Two-electron density-matrix bounds for triplet FVO, (8e, 8o)

The model geometry, chosen for the triplet, is Cs, with these bond lengths in Å: V–O 1.58; V–F 1.76. Angle: F–V–O 121°. H is the Coulomb Hamiltonian of 8 electrons in the 8 natural orbitals of a ³A″ CASSCF/cc-pVDZ solution, with 16 inner orbitals (13 a′, 3 a″) kept full. This finite model is defined by its integrals in double precision, and its lower bounds say nothing about the continuum.

Orbitals (Cs labels; main atomic weights):
1 (a′): π(V–O); O 2p 81%, V 3d 18%
2 (a″): π(V–O); O 2p 79%, V 3d 20%
3 (a′): σ(V–O); O 2p 74%, V 3d 25%
4 (a′), 5 (a″): V 3d
6 (a′): σ*(V–O); V 3d 57%, O 2p 21%, non-valence 15%
7 (a″): π*(V–O); V 3d 63%, O 2p 18%, non-valence 18%
8 (a′): π*(V–O); V 3d 61%, O 2p 17%, non-valence 19%

The determinant Φ with occupations |22211000⟩ and unpaired spins up lies at −1117.2208 hartree. E is H's lowest triplet eigenvalue, in millihartree (mEh) from there, and −E will be called the correlation energy. How closely does each positivity condition bound E, and what does it forbid?

Energy bounds are rounded outwards (lower ones down, upper ones up). The gaps and percentages that follow come from the printed numbers, and are rounded down where marked ≥.

⟨H⟩ is linear in the one- and two-electron density matrices (the moments), so its minimum under conditions that every state obeys is a lower bound, here certified in interval arithmetic. The minimizing moments are called the optimum. With annihilators a, occupations n = a†a and their total N, ⟨B†B⟩ ≥ 0 for any linear combination B of monomials aa (D), a†a† (Q) or a†a (G). For aaa (T1) or a†aa (T2), the three-electron terms cancel in ⟨B†B + BB†⟩ ≥ 0. T2′ is ⟨B†B + CC†⟩ ≥ 0, where C is of type a†aa and B adds single annihilators to it. The moments are averaged over the triplet (Ψ's below, too), and obey the sum rules ⟨S²⟩ = 2 and ⟨X(N − 8)⟩ = 0 for X = 1 or a†a. So the 8 electrons form 9 singlet and 19 triplet pairs, as do the 8 holes. The 583 distinct moments fill blocks of these sizes.
operators | A′ | A″
D, Q, spin 0 | 21 | 15
D, Q, spin 1 | 13 | 15
G, spin 0 | 34 | 30
G, spin 1 | 34 | 30
T1, spin 1/2 | 85 | 83
T1, spin 3/2 | 25 | 31
T2, spin 1/2 | 260 | 252
T2, spin 3/2 | 110 | 114

H couples Φ by V = 285 mEh to a function with occupations |21111110⟩ that lies Δ = 1488 above it, so those two alone reach about Δ/2 − √(V² + Δ²/4) = −53. Full CI (1,192 ³A″ functions) gives a state Ψ with the leading weights |22211000⟩ 0.911, |21111110⟩ 0.015, |12111101⟩ 0.015, |11211011⟩ 0.013, |22011200⟩ 0.010, |20211020⟩ 0.0093 and occupations 1.945, 1.941, 1.936, 1.000, 1.000, 0.063, 0.059, 0.055. Ψ proves E ≤ −162.29 and is numerically exact, so a lower bound's gap to that is its own slack. Among cheaper upper bounds, CISD (178 functions) gives −143.8, CISDT (594 functions) gives −153.0 and CISDTQ (1,010 functions) gives −160.0, with excitations counted by orbital occupations.

In the ladder, Pauli caps each spin orbital at one electron. An eigenvalue is the least value of a condition's mean square over B with coefficients of norm 1, and the last column has those below −10⁻⁵ of the next two conditions, at each optimum.
conditions | E ≥ | gap | gap over −E | seconds | eigenvalues
D | −4570 | 4407.71 | 2716% | 0.2 | Q −2.7, G −8.4
D+Pauli | −4542 | 4379.71 | 2699% | 0.2 | Q −1.0, G −6.0
DQ | −1827 | 1664.71 | 1026% | 0.2 | G −2.9, T1 −0.50
DG | −184.7 | 22.41 | 14% | 0.3 | Q −0.057, T1 −0.057
DQG | −179.94 | 17.65 | 11% | 0.4 | T1 −0.019, T2 −0.026
DQG+T1 | −171.05 | 8.76 | 5.4% | 1.3 | T2 −0.0073, T2′ −0.0085
DQG+T2 | −167.13 | 4.84 | 3.0% | 8.3 | T2′ −0.0025
DQG+T1+T2 | −167.13 | 4.84 | 3.0% | 8.5 | T2′ −0.0025
DQG+T1+T2′ | −164.83 | 2.54 | 1.6% | 7.6 | –

D alone lets orbital 5 [V 3d] hold 3.63 electrons, and Pauli closes 0.6% of the D gap.

The D+Pauli optimum violates Q, for example on orbital 5 [V 3d]. For B = a†₅↑a†₅↓, B†B = (1−n₅↑)(1−n₅↓) = 1 − n₅↑ − n₅↓ + n₅↑n₅↓ has the mean 0.001 in Ψ, but −0.977 in that optimum. In all, Q closes 62% of the D+Pauli gap. Imposing this inequality alone gives E ≥ −4342, or 7.4% of the gain from Q.

The DQ optimum violates G, for example on orbitals 2 [π(V–O)] and 5 [V 3d]. For B = a†₂↑a₅↓, B†B = (1−n₂↑)n₅↓ = n₅↓ − n₂↑n₅↓ has the mean 0.014 in Ψ, but −0.671 in that optimum. In all, G closes 99% of the DQ gap. Imposing this inequality alone gives E ≥ −1824, or 0.2% of the gain from G. All of G on these 2 orbitals gives E ≥ −1824, or 0.2% of that gain.

The DG optimum violates Q, for example on orbitals 3 [σ(V–O)] and 4 [V 3d]. Take B₁ = a†₃↑a†₃↓ and B₂ = a†₄↑a†₄↓.
rounded mean of | Ψ | DG
B₁†B₁ = (1−n₃↑)(1−n₃↓) = 1 − n₃↑ − n₃↓ + n₃↑n₃↓ | 0.013 | 0.021
B₂†B₂ = (1−n₄↑)(1−n₄↓) = 1 − n₄↑ − n₄↓ + n₄↑n₄↓ | 0.001 | 0.009
B₁†B₂ = a₃↓a₃↑a†₄↑a†₄↓ = a†₄↑a†₄↓a₃↓a₃↑ | 0.000 | −0.034
In the last column the cross term's size exceeds the Cauchy–Schwarz limit √(0.021×0.009) = 0.014. For B = B₁ + B₂, ⟨B†B⟩ = 0.021 + 0.009 − 2×0.034 = −0.038, against 0.014 in Ψ. In all, Q closes 21% of the DG gap. Imposing this 2×2 block alone gains next to nothing. All of Q on these 2 orbitals gains next to nothing.

The DQG optimum violates T1, for example on orbitals 5 [V 3d] and 7 [π*(V–O)]. For B = a₇↑a₅↓a₅↑ (braces are anticommutators), {B†, B} = n₅↑n₅↓n₇↑ + (1−n₅↑)(1−n₅↓)(1−n₇↑) = 1 − n₅↑ − n₅↓ − n₇↑ + n₅↑n₅↓ + n₅↑n₇↑ + n₅↓n₇↑ has the mean 0.001 in Ψ, but −0.008 in that optimum. In all, T1 closes 50% of the DQG gap. Imposing this inequality alone gives E ≥ −179.88, or 0.7% of the gain from T1. All of T1 on these 2 orbitals gives E ≥ −179.87, or 0.8% of that gain.

The DQG optimum violates T2, for example on orbitals 2 [π(V–O)] and 5 [V 3d]. For B = a†₂↓a₅↓a₅↑, {B†, B} = (1−n₂↓)n₅↑n₅↓ + n₂↓(1−n₅↑)(1−n₅↓) = n₂↓ − n₂↓n₅↑ − n₂↓n₅↓ + n₅↑n₅↓ has the mean 0.001 in Ψ, but −0.006 in that optimum. In all, T2 closes 73% of the DQG gap. Imposing this inequality alone gives E ≥ −179.90, or 0.3% of the gain from T2. All of T2 on these 2 orbitals gives E ≥ −179.90, or 0.3% of that gain.

T2 closes 45% of the DQG+T1 gap. Its eigenvalue −0.0073 at that optimum belongs to B = 0.32 n₆↑a₃↑ + 0.30 a†₄↑a₆↑a₃↑ − 0.21 a†₅↑a₇↑a₃↑ − 0.20 a†₄↑a₈↑a₃↑ + 0.18 a†₅↑a₆↑a₂↑ + …

T2′ closes 48% of the DQG+T1+T2 gap. Its eigenvalue −0.0025 at that optimum belongs to B = 0.80 a₆↑ + 0.27 a₈↑ + 0.14 n₈↑a₆↑ − 0.13 n₃↑a₆↑ + 0.11 n₇↑a₆↑ + …

The optima's moments, here and above, are uncertified. In this selection, n with no arrow counts both spins, and S is an orbital's spin.
rounded mean of | Ψ | DQG+T1+T2′ | DQG+T1 | DQG | DQ
n₁ | 1.945 | 1.942 | 1.938 | 1.935 | 1.025
n₂ | 1.941 | 1.937 | 1.933 | 1.929 | 1.000
n₃ | 1.936 | 1.933 | 1.929 | 1.924 | 1.184
n₄ | 1.000 | 1.000 | 0.997 | 1.000 | 1.001
n₅ | 1.000 | 1.000 | 0.996 | 1.000 | 1.000
n₆ | 0.063 | 0.067 | 0.072 | 0.076 | 0.818
n₇ | 0.059 | 0.063 | 0.070 | 0.071 | 1.000
n₈ | 0.055 | 0.059 | 0.065 | 0.065 | 0.973
a†₆↑a†₆↓a₃↓a₃↑ | −0.102 | −0.104 | −0.113 | −0.121 | −0.161
a†₇↑a†₇↓a₂↓a₂↑ | −0.099 | −0.101 | −0.111 | −0.119 | 0.001
a†₈↑a†₈↓a₁↓a₁↑ | −0.092 | −0.094 | −0.102 | −0.108 | −0.023
S₄·S₅ | 0.249 | 0.249 | 0.248 | 0.250 | 0.014
S₃·S₆ | −0.023 | −0.022 | −0.024 | −0.022 | 0.111

So −164.83 ≤ E ≤ −162.29. CISD provably holds at least 143.8/179.94 ≥ 79.9% of the correlation energy by DQG, and 143.8/164.83 ≥ 87.2% by DQG+T1+T2′.